The hyperfine ground state of a trapped electron with 106 nuclei

A spin 1/2, S₁, has H = Σ A S₁·I (model values, MHz) with 6 × ³⁹K (I = 3/2, A = 60), 8 × ²³Na (I = 3/2, A = 30), 8 × ²³Na (I = 3/2, A = 12), 12 × ³⁵Cl (I = 3/2, A = 10), 24 × ³⁵Cl (I = 3/2, A = 6), 24 × ²³Na (I = 3/2, A = 5) and 24 × ¹⁹F (I = 1/2, A = 2). Bound the lowest energy E₀.

Bounds are rounded outwards (lower ones down, upper ones up), term by term in the sums for δ and for the coupled state. Errors come from the printed bounds.

E₀ is at least the sum of the minima of H's parts, and for spins a ≤ b a dot product lies between −a(b+1) and ab. Nucleus by nucleus, E₀ ≥ −6×60×(1/2)×(3/2 + 1) − 8×30×(1/2)×(3/2 + 1) − 8×12×(1/2)×(3/2 + 1) − 12×10×(1/2)×(3/2 + 1) − 24×6×(1/2)×(3/2 + 1) − 24×5×(1/2)×(3/2 + 1) − 24×2×(1/2)×(1/2 + 1) = −1386.

Call the groups' total spins S₂ to S₈. A star of bonds has no sign problem, so by Perron–Frobenius the ground state has each at its largest size, K = 6×3/2 = 9 for S₂, 8×3/2 = 12 for S₃, 8×3/2 = 12 for S₄, 12×3/2 = 18 for S₅, 24×3/2 = 36 for S₆, 24×3/2 = 36 for S₇ and 24×1/2 = 12 for S₈. Lieb–Mattis gives its total spin, S = |9 + 12 + 12 + 18 + 36 + 36 + 12 − 1/2| = 269/2. The collinear state gives E₀ ≤ −(1/2)×(60×9 + 30×12 + 12×12 + 10×18 + 6×36 + 5×36 + 2×12) = −822, and group by group E₀ ≥ −60×(1/2)×(9 + 1) − 30×(1/2)×(12 + 1) − 12×(1/2)×(12 + 1) − 10×(1/2)×(18 + 1) − 6×(1/2)×(36 + 1) − 5×(1/2)×(36 + 1) − 2×(1/2)×(12 + 1) = −884.5.

Slice the couplings into nested layers, each with one coupling to a sum of spins S(…):
  30 S₁·S₂ ≥ −30×(1/2)×(9 + 1) = −150
  18 S₁·S(2,3) ≥ −18×(1/2)×(21 + 1) = −198
  2 S₁·S(2,3,4) ≥ −2×(1/2)×(33 + 1) = −34
  4 S₁·S(2,3,4,5) ≥ −4×(1/2)×(51 + 1) = −104
  S₁·S(2…6) ≥ −1×(1/2)×(87 + 1) = −44
  3 S₁·S(2…7) ≥ −3×(1/2)×(123 + 1) = −186
  2 S₁·S(2…8) ≥ −2×(1/2)×(135 + 1) = −136
So E₀ ≥ −852.

For spin 1/2 and A > 0 the ground state has every group up and the central spin down, mixed with single flip-flops. Its energy is −ΣAK/2 − δ, where the secular equation reads δ = Σ A²K/(2ΣAK + 2δ − A). Here 2ΣAK = 3288 and A²K = 60²×9 = 32400, 30²×12 = 10800, 12²×12 = 1728, 10²×18 = 1800, 6²×36 = 1296, 5²×36 = 900, 2²×12 = 48. The right side falls with δ, so upper and lower bounds alternate, starting from half the largest A:
  δ ≤ 30 gives δ ≥ 32400/3288 + 10800/3318 + 1728/3336 + 1800/3338 + 1296/3342 + 900/3343 + 48/3346 ≥ 9.85 + 3.25 + 0.51 + 0.53 + 0.38 + 0.26 + 0.01 = 14.79
  δ ≥ 14.79 gives δ ≤ 32400/3257.58 + 10800/3287.58 + 1728/3305.58 + 1800/3307.58 + 1296/3311.58 + 900/3312.58 + 48/3315.58 ≤ 9.95 + 3.29 + 0.53 + 0.55 + 0.4 + 0.28 + 0.02 = 15.02
  δ ≤ 15.02 gives δ ≥ 32400/3258.04 + 10800/3288.04 + 1728/3306.04 + 1800/3308.04 + 1296/3312.04 + 900/3313.04 + 48/3316.04 ≥ 9.944 + 3.284 + 0.522 + 0.544 + 0.391 + 0.271 + 0.014 = 14.97
  δ ≥ 14.97 gives δ ≤ 32400/3257.94 + 10800/3287.94 + 1728/3305.94 + 1800/3307.94 + 1296/3311.94 + 900/3312.94 + 48/3315.94 ≤ 9.945 + 3.285 + 0.523 + 0.545 + 0.392 + 0.272 + 0.015 = 14.977
So E₀ ≥ −(3288/4 + 14.977) = −836.977, and E₀ ≤ −836.97.

From above, couple spins of sizes a and b to c (a ⊗ b → c), step by step. In a coupled state Sᵢ acts as gᵢS(X) (projection theorem), with g = 1 at first. Joining X to Y adds the energy G times the product S(X)·S(Y), where G = Σ A gᵢgⱼ over the bonds between them:
  Align S(2,3,4,5) to 51: g = 3/17 for spin 9, 4/17 for spin 12 and 6/17 for spin 18.
  Align S(6,7,8) to 84: g = 1/7 for spin 12 and 3/7 for spin 36.
  S₁ with S(2,3,4,5), 1/2 ⊗ 51 → 101/2: product (2600.75 − 0.75 − 2652)/2 = −26, G = 60×(3/17) + 30×(4/17) + 12×(4/17) + 10×(6/17) = 24, energy −624; g scales by (0.75 − 26)/2600.75 = −1/103 and 104/103.
  S(1…5) with S(6,7,8), 101/2 ⊗ 84 → 269/2: product (18224.75 − 2600.75 − 7140)/2 = 4242, G = 6×(−1/103)×(3/7) + 5×(−1/103)×(3/7) + 2×(−1/103)×(1/7) = −5/103, energy < −205.92.
So E₀ ≤ −624 − 205.92 = −829.92, with S = 269/2.

Diagonalizing 8 states certifies −836.9740 ≤ E₀ ≤ −836.9739 MHz. Measured from the upper end, and relative to the 14.9739 that it gains below the collinear state, the errors are 3667% for nuclei, 317% for groups, 100% for layers, 0.021% for δ's lower bound on E₀ and 47% for the coupled state. At total Sᶻ = 269/2, ⟨Sᶻ⟩ ≈ −0.491 for S₁, 8.994 for S₂, 11.998 for S₃, 12.000 for S₄, 18.000 for S₅, 36.000 for S₆, 36.000 for S₇ and 12.000 for S₈, which add up to it apart from rounding.